Eight quantum particles joined as a wheel with seven spokes: bounds from springs

Eight distinguishable particles of mass 1, except that number 8 has mass 10, move in the three-dimensional continuum at zero total momentum. They are bonded along 12, 13, 14, 15, 16, 17, 18, 23, 28, 34, 45, 56, 67, 78, and H = Σpᵢ²/2mᵢ + Σ_bonds v(r), with ħ = 1. Bound the ground-state energy E for v = √r and v = r.

Bounds are rounded outwards (lower ones down, upper ones up), and the constants in their formulas in the safe direction. Percentages come from the printed numbers.

If the kinetic energy is at least Σap², with each p conjugate to its bond, then E is at least the sum of the lowest levels e(a) of ap² + v. The naive split divides each particle's 1/2m equally among its bonds. Any springs kr²/2 on the bonds give a split that wastes nothing: if their ground state has ⟨r²⟩ = (3/2)D on a bond, then a = kD²/2 and p = Σₗ⟨rₗ·r⟩pₗ/⟨r²⟩ (optimized Hall–Post). In the tables D, a and e are rounded down in turn, and sums count each bond of a row. For k = 1 the normal modes' z = ω² solve (z³ − 10z² + 31z − 29)(10z⁴ − 153z³ + 732z² − 1231z + 493) = 0, and are 0.574, 1.75, 2.55, 3.45, 4.25, 4.80, 7.92, so Σω = ΣD ≈ 12.60.
bonds | naive a | D | a
12, 17 | 1/14 + 1/6 = 5/21 | 0.90325 | 0.40793
13, 16 | 1/14 + 1/6 = 5/21 | 0.90144 | 0.40629
14, 15 | 1/14 + 1/6 = 5/21 | 0.89917 | 0.40425
18 | 1/14 + 1/60 = 37/420 | 0.57747 | 0.16673
23, 67 | 1/6 + 1/6 = 1/3 | 1.02793 | 0.52832
28, 78 | 1/6 + 1/60 = 11/60 | 0.72942 | 0.26602
34, 56 | 1/6 + 1/6 = 1/3 | 1.03419 | 0.53477
45 | 1/6 + 1/6 = 1/3 | 1.03458 | 0.53517

For v = √r, scaling gives e(a) ≥ 1.83339 a^(1/5). The best springs obey k ∝ 1/D^(3/4), solved by iteration (0.07 s) and rounded.
bond | naive e | e at k = 1 | tuned k | D | a | e
12 (×2) | 1.375 | 1.5323 | 0.68 | 1.07529 | 0.39312 | 1.5211
13 (×2) | 1.375 | 1.5311 | 0.66 | 1.11917 | 0.41333 | 1.5364
14 (×2) | 1.375 | 1.5296 | 0.66 | 1.12152 | 0.41507 | 1.5377
18 | 1.127 | 1.2813 | 1 | 0.64018 | 0.20491 | 1.3352
23 (×2) | 1.471 | 1.6137 | 0.59 | 1.29066 | 0.49141 | 1.5905
28 (×2) | 1.305 | 1.4068 | 0.82 | 0.83617 | 0.28666 | 1.4280
34 (×2) | 1.471 | 1.6176 | 0.58 | 1.32857 | 0.51187 | 1.6035
45 | 1.471 | 1.6179 | 0.58 | 1.33127 | 0.51396 | 1.6048
Summing over bonds gives E ≥ 19.342 (naive), 21.3614 (k = 1) and 21.3744 (tuned k). Parabolas α + 0.345 kr²/2 that touch v lie above it, so envelope theory gives Σα + (3/2)Σω ≤ 13.570 + 15.402 × √0.345, and E ≤ 22.617. A Gaussian with variances sD has ⟨H⟩ ≤ 3.8505/s + 17.651 s^(1/4), so E ≤ 21.471 at s = 0.897. Write it as exp(−ρ²/4s). Any function of this hyperradius ρ sees at most −0.73343∇² + 8.3200 √ρ in 21 dimensions, the operator that reproduces those terms, so E ≤ 21.454.
Thus 21.3744 ≤ E ≤ 21.454. Relative to the best upper bound, the three splits fall short by 9.8%, 0.43% and 0.37%, and the envelope misses by 5.4%. Tuning the springs closes 14% of the gap left at k = 1.

For v = r, scaling gives e(a) ≥ 2.3381 a^(1/3). The best springs obey k ∝ 1/√D, solved by iteration (0.07 s) and rounded.
bond | naive e | e at k = 1 | tuned k | D | a | e
12 (×2) | 1.449 | 1.73403 | 0.78 | 1.01035 | 0.39811 | 1.72000
13 (×2) | 1.449 | 1.73170 | 0.77 | 1.03306 | 0.41087 | 1.73819
14 (×2) | 1.449 | 1.72880 | 0.77 | 1.03359 | 0.41129 | 1.73878
18 | 1.040 | 1.28686 | 1 | 0.61728 | 0.19051 | 1.34535
23 (×2) | 1.621 | 1.89014 | 0.72 | 1.18629 | 0.50662 | 1.86390
28 (×2) | 1.328 | 1.50372 | 0.88 | 0.79600 | 0.27879 | 1.52740
34 (×2) | 1.621 | 1.89780 | 0.71 | 1.21070 | 0.52035 | 1.88059
45 | 1.621 | 1.89828 | 0.71 | 1.21252 | 0.52192 | 1.88248
Summing over bonds gives E ≥ 20.495 (naive), 24.15752 (k = 1) and 24.16555 (tuned k). Parabolas α + 1.06 kr²/2 that touch v lie above it, so envelope theory gives Σα + (3/2)Σω ≤ 8.507 + 16.599 × √1.06, and E ≤ 25.597. A Gaussian with variances sD has ⟨H⟩ ≤ 4.1496/s + 22.543 √s, so E ≤ 24.236 at s = 0.514. Functions of its hyperradius see at most −0.79040∇² + 4.9782 ρ in 21 dimensions, so E ≤ 24.223.
Thus 24.16555 ≤ E ≤ 24.223. Relative to the best upper bound, the three splits fall short by 15%, 0.27% and 0.24%, and the envelope misses by 5.7%. Tuning the springs closes 12% of the gap left at k = 1.